Ground-state phase diagram of the Blume–Capel model on the flattened diamond lattice

The infinite flattened diamond lattice has sites (0,0,0), (1,1,1), repeated with periods (0,0,4), (2,0,2) and (0,2,2), with metric R² = 7x² + 7y² + z². Each site has a spin S = 0 or ±1, and H = Σ J SᵢSⱼ + Σ D Sᵢ², counting each pair once, with couplings labelled by symmetry class.

class | R² | example | pairs per site
1 | 15 | (0,0,0) to (1,1,1) | 2
2 | 16 | (0,0,0) to (0,0,4) | 1

Bound the ground-state energy per site, E₀, for all real J₁, J₂ and D.

With spatial averages Q = ⟨S²⟩ and C = ⟨SᵢSⱼ⟩, the energy per site is E = DQ + 2J₁C₁ + J₂C₂. An inequality that holds in every state of a small cluster can be averaged over all the cluster's symmetry images. That makes it a linear constraint on these moments in any configuration, periodic or not. Below, a, b, c, … are the values on a cluster's sites, in order, and brackets give the classes of their pairs.

On the pair a (0,0,0), b (0,0,4) [in class 2], the integer N = a−b has ⟨N⟩ = 0 and ⟨N²⟩ = 2Q − 2C₂, so N(N−1) ≥ 0 gives L₁ = Q − C₂ ≥ 0.
On the sites of L₁, a² + b² + 2ab ≥ 0 in all 3² states, so L₂ = Q + C₂ ≥ 0.
On the 5-site cluster a (0,0,0), b (1,1,1), c (2,0,2), d (1,−1,3), e (0,0,4), add these lines, whose means follow the arrows:
  a² + e² → 2Q
  −(ab + bc + cd + de) → −4C₁
  2ae → 2C₂
Over 3⁵ states the least sum is −2, so L₃ = 1 + Q − 2C₁ + C₂ ≥ 0.
On the sites of L₃, add:
  a² + e² → 2Q
  ab + bc + cd + de → 4C₁
  2ae → 2C₂
Over 3⁵ states the least sum is −2, so L₄ = 1 + Q + 2C₁ + C₂ ≥ 0.
On the sites of L₃, add:
  2c² + a² + b² + d² + e² → 6Q
  −(ab + de) − 2(bc + cd) → −6C₁
  2ae → 2C₂
Over 3⁵ states the least sum is 0, so L₅ = 3Q − 3C₁ + C₂ ≥ 0.
On the sites of L₃, add:
  2c² + a² + b² + d² + e² → 6Q
  2(bc + cd) + ab + de → 6C₁
  2ae → 2C₂
Over 3⁵ states the least sum is 0, so L₆ = 3Q + 3C₁ + C₂ ≥ 0.
On the sites of L₃, add:
  −(ab + bc + cd + de) → −4C₁
  ae → C₂
Over 3⁵ states the least sum is −3, so L₇ = 3 − 4C₁ + C₂ ≥ 0.
On the sites of L₃, add:
  ab + bc + cd + de → 4C₁
  ae → C₂
Over 3⁵ states the least sum is −3, so L₈ = 3 + 4C₁ + C₂ ≥ 0.
On the sites of L₃, add:
  4c² + 3(b² + d²) + a² + e² → 12Q
  −3(ab + de) − 4(bc + cd) → −14C₁
  2ae → 2C₂
Over 3⁵ states the least sum is 0, so L₉ = 6Q − 7C₁ + C₂ ≥ 0.
On the sites of L₃, add:
  4c² + 3(b² + d²) + a² + e² → 12Q
  4(bc + cd) + 3(ab + de) → 14C₁
  2ae → 2C₂
Over 3⁵ states the least sum is 0, so L₁₀ = 6Q + 7C₁ + C₂ ≥ 0.

These, with the obvious 1 − Q ≥ 0, enclose a polytope with 9 vertices. As E is linear, its least value at a vertex bounds E₀ from below.

vertex | k with Lₖ = 0 | Q | C₁ | C₂ | E
I | 1, 7, 9 | 1 | 1 | 1 | 2J₁ + J₂ + D
II | 1, 8, 10 | 1 | −1 | 1 | J₂ + D − 2J₁
III | 1, 2, 5, 6, 9, 10 | 0 | 0 | 0 | 0
IV | 2, 3, 7 | 1 | 1/2 | −1 | J₁ − J₂ + D
V | 2, 4, 8 | 1 | −1/2 | −1 | D − J₁ − J₂
VI | 2, 3, 5 | 3/4 | 1/2 | −3/4 | (4J₁ − 3J₂ + 3D)/4
VII | 2, 4, 6 | 3/4 | −1/2 | −3/4 | (3D − 4J₁ − 3J₂)/4
VIII | 3, 5, 7, 9 | 4/5 | 3/5 | −3/5 | (6J₁ − 3J₂ + 4D)/5
IX | 4, 6, 8, 10 | 4/5 | −3/5 | −3/5 | (4D − 6J₁ − 3J₂)/5

Periodic structures realize these:
I: S = +1 everywhere.
II: S = −1 where x ≡ 0 mod 2; otherwise S = +1 (2-site cell).
III: S = 0 everywhere.
IV: S = −1 where x + y − z ≡ 0, 1 mod 8; otherwise S = +1 (4-site cell).
V: S = −1 where x + y − z ≡ 0, 5 mod 8; otherwise S = +1 (4-site cell).
VI: S = 0 where z ≡ 0, 4 mod 8; S = −1 for 1, 2, 3; otherwise S = +1 (8-site cell).
VII: S = 0 where z ≡ 1, 5 mod 8; S = −1 for 0, 3, 6; otherwise S = +1 (8-site cell).
VIII: S = 0 where z ≡ 0, 5 mod 10; S = −1 for 6, 7, 8, 9; otherwise S = +1 (10-site cell).
IX: S = 0 where z ≡ 0 mod 5; S = −1 for 1, 3; otherwise S = +1 (10-site cell).

As all 9 are realized, the bound is always exact. A realized vertex is a ground state wherever no adjacent vertex (in brackets) is lower, for example:
III: 2J₁ + J₂ + D ≥ 0 (I), J₂ + D ≥ 2J₁ (II), 4J₁ + 3D ≥ 3J₂ (VI), 3D ≥ 4J₁ + 3J₂ (VII), 6J₁ + 4D ≥ 3J₂ (VIII), 4D ≥ 6J₁ + 3J₂ (IX).
IV: J₁ + 2J₂ ≥ 0 (I), J₁ ≤ 0 (V), J₂ ≥ D (VI), J₁ + 2J₂ ≥ D (VIII).
V: 2J₂ ≥ J₁ (II), J₁ ≥ 0 (IV), J₂ ≥ D (VII), 2J₂ ≥ J₁ + D (IX).
VI: 3J₂ ≥ 4J₁ + 3D (III), D ≥ J₂ (IV), 4J₁ + 3J₂ + D ≥ 0 (VIII).
VII: 4J₁ + 3J₂ ≥ 3D (III), D ≥ J₂ (V), 3J₂ + D ≥ 4J₁ (IX).
VIII: 4J₁ + 8J₂ + D ≥ 0 (I), 3J₂ ≥ 6J₁ + 4D (III), D ≥ J₁ + 2J₂ (IV), 4J₁ + 3J₂ + D ≤ 0 (VI).
IX: 8J₂ + D ≥ 4J₁ (II), 6J₁ + 3J₂ ≥ 4D (III), J₁ + D ≥ 2J₂ (V), 4J₁ ≥ 3J₂ + D (VII).

The last table starts from the box in which each moment has its own range, and admits the Lₖ by cluster size. It counts the region's vertices and those that a structure realizes. The searches whose results were kept took 0.5 s.

inequalities | vertices | realized | relative volume
none | 8 | 2 | 3.61
up to 2 sites | 6 | 2 | 1.80
up to 5 sites | 9 | 9 | 1.00